A two-dimensional donor with mass ratio 5, odd in z: a lower bound from the local energy, built term by term

An electron moves in the xz plane at distance r from a charge 1 fixed at the origin, and at distance ρ from the z axis. Its mass is 5 along z and 1 across, so throughout, the z terms of ∇² and of products of gradients are divided by 5. E is the lowest level that is odd in z. In the crystal's effective atomic units
  H = −∇²/2 + V, with V = −1/r.
A large variational calculation gives E ≈ −0.683586 (computed), and the continuum for this symmetry starts at 0. The task is to prove a lower bound without a basis set.

The configurations are 0 ≤ ρ ≤ r. The lowest state is unique and has no nodes beyond those that its symmetry forces, so it is χ times a function of r and ρ², where χ = z. As ∇²χ = 0, ∇²(χf) = χΔf, where Δf = ∇²f + 2∇χ·∇f/χ. Then, off the axis,
  |∇r|² = 1/5 + 4ρ²/(5r²), |∇ρ|² = 1, ∇r·∇ρ = ρ/r, Δr = 7/(5r) − 4ρ²/(5r³), Δρ = 0.

The local energy of φ = χ exp(−S) is
  W = Hφ/φ = V + ΔS/2 − |∇S|²/2.
For any state ψ of this form, integration by parts gives ⟨ψ|H − W|ψ⟩ = ∫|∇ψ − ψ∇φ/φ|²/2 ≥ 0, so E ≥ inf W (Barta's inequality). Here S must be finite inside the region. It may have cusps, but no kink across a line, which would add a delta function to W. W is concave in the coefficients of S, so optimizing them is a convex problem with one constraint for each configuration, and only a few constraints are active. Adding a multiple of f to S changes W at the rate Δf/2 − ∇S·∇f. It can raise the best bound by at most its coefficient times the sum of these rates, weighted by the active constraints' Lagrange multipliers. Limits are for ε → 0⁺. Where W diverges, the constraint is that its leading coefficient is not negative, and the rates are those of that coefficient. The rates use the printed coefficients. Multipliers and optimized values are only computed. The multipliers add up to 1, apart from those where W diverges, and negligible ones are left out. “Proved” means that W ≥ the bound, with its denominators cleared, was verified rigorously for all configurations by Bernstein subdivision. Proved bounds are rounded down, and the gaps and their percentages come from the bounds and E as printed.

Start with S = αr, for which
  W = (7α − 10)/(10r) − 2αρ²/(5r³) − α²/10 − 2α²ρ²/(5r²).
With α = 3.4, E ≥ −5.8 is proved, which leaves a gap of 5.1 to the computed E.
At the optimum, the active constraints are:
  (1) r = 1, ρ = 1 (perpendicular to the axis): W = −α²/2 + 3α/10 − 1, multiplier 1
  (2) r = ε, ρ = ε (at the origin, perpendicular to the axis): εW → 0.3α − 1, multiplier 10
Constraint (1) lies on r = ρ, where
  W = (3α − 10)/(10ρ) − α²/2.

Each new term comes from a scan of simple ones, with constants sized from the variational wave function. Every candidate in turn is added, with all the coefficients roughly optimized, and one is picked by how much of the gap it closes, with a penalty for a long Δf. The other candidates shown are sampled afterwards, favouring those that gain, but leaving out any that beat it or nearly tie. Pairs of the candidates shown are tried too, though some may be skipped. A pair is kept only if it looks clearly better than those tried that include the term picked and have no tiny coefficient. The search also tries dropping a term that it added earlier, or changing any constant in it. These tries are reported only when they are adopted.

Round 1. About 55 candidates are tried for a term βf, including these:
  f = ρ²/r, Δf = 2/r − 5ρ²/r³ + 12ρ⁴/(5r⁵).
  f = ρ⁴/(r³(3 + r)), Δf = 12ρ²/(r³(3 + r)) − 129ρ⁴/(5r⁵(3 + r)) + 12ρ⁶/(r⁷(3 + r)) − 41ρ⁴/(5r⁴(3 + r)²) + 28ρ⁶/(5r⁶(3 + r)²) + 2ρ⁴/(5r³(3 + r)³) + 8ρ⁶/(5r⁵(3 + r)³).
  f = r², Δf = 16/5. It makes ε²W → −2β²/5 at r = 1/ε, ρ = 0, so β = 0.
  f = ρ⁴/(1 + r)³, Δf = 12ρ²/(1 + r)³ − 141ρ⁴/(5r(1 + r)⁴) + 12ρ⁶/(5r³(1 + r)⁴) + 48ρ⁶/(5r²(1 + r)⁵) + 12ρ⁴/(5(1 + r)⁵).
  f = ρ²/(r(3 + r)), Δf = 2/(r(3 + r)) − 5ρ²/(r³(3 + r)) + 12ρ⁴/(5r⁵(3 + r)) − 5ρ²/(r²(3 + r)²) + 12ρ⁴/(5r⁴(3 + r)²) + 2ρ²/(5r(3 + r)³) + 8ρ⁴/(5r³(3 + r)³).
With all the coefficients optimized again:
  f | rates at (1), (2) | weighted sum | best β | bound
  ρ²/r | −3.7, −0.3 | −6.7 | −0.78 | −1.6
  ρ⁴/(r³(3 + r)) | −0.93, −0.3 | −3.9 | −0.98 | −2.8
  ρ⁴/(1 + r)³ | −0.93, 0 | −0.93 | no gain (meaning under about 1% of what is left to gain)
  ρ²/(r(3 + r)) | −0.78, −0.1 | −1.8 | −2.4 | −3.2
Keep ρ²/r, so that S = αr + βρ²/r.
With β = −0.8 and α = 2.58, E ≥ −1.59 is proved, which leaves a gap of 0.91.
At the optimum, the active constraints are:
  (1) r = 1, ρ = 1 (perpendicular to the axis): W = −α²/2 − αβ − β²/2 + 3α/10 − 3β/10 − 1, multiplier 1
  (2) r = ε, ρ = 0 (at the origin, along the axis): εW → 0.7α + β − 1, multiplier 2.1
  (3) r = ε, ρ = ε (at the origin, perpendicular to the axis): εW → 0.3α − 0.3β − 1, multiplier 0.038

Round 2. About 50 candidates are tried for a term γf, including these:
  f = r². It makes ε²W → −2γ²/5 at r = 1/ε, ρ = 0, so γ = 0.
  f = ρ⁶/r⁵, Δf = 30ρ⁴/r⁵ − 61ρ⁶/r⁷ + 28ρ⁸/r⁹.
  f = rρ²/(0.5 + r²), Δf = 2r/(0.5 + r²) + 27ρ²/(5r(0.5 + r²)) − 4ρ⁴/(5r³(0.5 + r²)) − 12rρ²/(0.5 + r²)² − 16ρ⁴/(5r(0.5 + r²)²) + 8r³ρ²/(5(0.5 + r²)³) + 32rρ⁴/(5(0.5 + r²)³).
  f = ρ²/(r(1 + r)), Δf = 2/(r(1 + r)) − 5ρ²/(r³(1 + r)) + 12ρ⁴/(5r⁵(1 + r)) − 5ρ²/(r²(1 + r)²) + 12ρ⁴/(5r⁴(1 + r)²) + 2ρ²/(5r(1 + r)³) + 8ρ⁴/(5r³(1 + r)³).
With all the coefficients optimized again:
  f | rates at (1), (2), (3) | weighted sum | best γ | bound
  ρ⁶/r⁵ | −3.3, 0, −1.5 | −3.4 | −0.51 | −0.97
  rρ²/(0.5 + r²) | −2.0, 0, 0 | −2 | −0.37 | −1.18
  ρ²/(r(1 + r)) | −0.80, 1, −0.3 | 1.3 | 0.47 | −1.11
Keep ρ⁶/r⁵, so that S = αr + βρ²/r + γρ⁶/r⁵.
With γ = −0.51, β = −1.1 and α = 3.01, E ≥ −0.98 is proved, which leaves a gap of 0.30.
At the optimum, the active constraints are:
  (1) r = 1/ε, ρ = 1/ε (far away, perpendicular to the axis): W → −α²/2 − αβ − αγ − β²/2 − βγ − γ²/2, multiplier 0.52
  (2) r = 1.18/ε, ρ = 1/ε (far away, at 58° to the axis): multiplier 0.48
  (3) r = 1.59ε, ρ = ε (at the origin, at 39° to the axis): the coefficient of 1/ε in W, multiplier 1.8
  (4) r = ε, ρ = 0 (at the origin, along the axis): εW → 0.7α + β − 1, multiplier 0.83

Round 3. About 50 candidates are tried for a term δf, including these:
  f = ρ⁴/r², Δf = 12ρ²/r² − 88ρ⁴/(5r⁴) + 32ρ⁶/(5r⁶). It makes ε²W → −2δ² at r = 1/ε, ρ = 1/ε, so δ = 0.
  f = ρ⁴/(0.3 + r)³, Δf = 12ρ²/(0.3 + r)³ − 141ρ⁴/(5r(0.3 + r)⁴) + 12ρ⁶/(5r³(0.3 + r)⁴) + 48ρ⁶/(5r²(0.3 + r)⁵) + 12ρ⁴/(5(0.3 + r)⁵).
  f = ρ²/(r(1 + r)).
  f = ρ⁴/(r³(3 + r)).
  f = ln(0.2 + ρ²), Δf = 2/(0.2 + ρ²) − 4ρ²/(0.2 + ρ²)².
  f = ρ²/(3 + r), Δf = 2/(3 + r) − 27ρ²/(5r(3 + r)²) + 4ρ⁴/(5r³(3 + r)²) + 8ρ⁴/(5r²(3 + r)³) + 2ρ²/(5(3 + r)³).
With all the coefficients optimized again:
  f | rates at (1), (2), (3), (4) | weighted sum | best δ | bound
  ρ⁴/(0.3 + r)³ | −1.4, −0.51, 0, 0 | −0.97 | −0.40 | −0.779
  ρ²/(r(1 + r)) | 0, 0, 0.13, 1 | 1.1 | 0.43 | −0.758
  ρ⁴/(r³(3 + r)) | 0, 0, 0.15, 0 | 0.27 | 0.58 | −0.896
  ln(0.2 + ρ²) | 0, 0, 0, 0 | 0 | no gain
  ρ²/(3 + r) | −1.4, −0.70, 0, 0 | −1.1 | −0.43 | −0.739
Keep ρ²/(3 + r), so that S = αr + βρ²/r + γρ⁶/r⁵ + δρ²/(3 + r).
With δ = −0.4, γ = −0.2, β = −0.76 and α = 2.522, E ≥ −0.741 is proved, which leaves a gap of 0.057.

So far, S = 2.522r − 0.76ρ²/r − 0.2ρ⁶/r⁵ − 0.4ρ²/(3 + r)
gives E ≥ −0.741. The gap is 1.1% of the first one, and 8.4% of the binding energy. Optimized, all the terms give −0.739, and leaving out one that was added earlier would give:
  without ρ²/r: −1.98
  without ρ⁶/r⁵: −1.13

The search went further. Those steps are left out, as each gained little or was not proved, but they did lead to a better bound. The best one proved is E ≥ −0.727, which leaves a gap of 0.043, and comes from
  S = 2.514r − 0.75ρ²/r − 0.122ρ⁶/r⁵ − 0.4ρ²/(3 + r) − 0.2ρ⁴/(r³(3 + r)) − 0.1ρ⁴/(0.3 + r)³.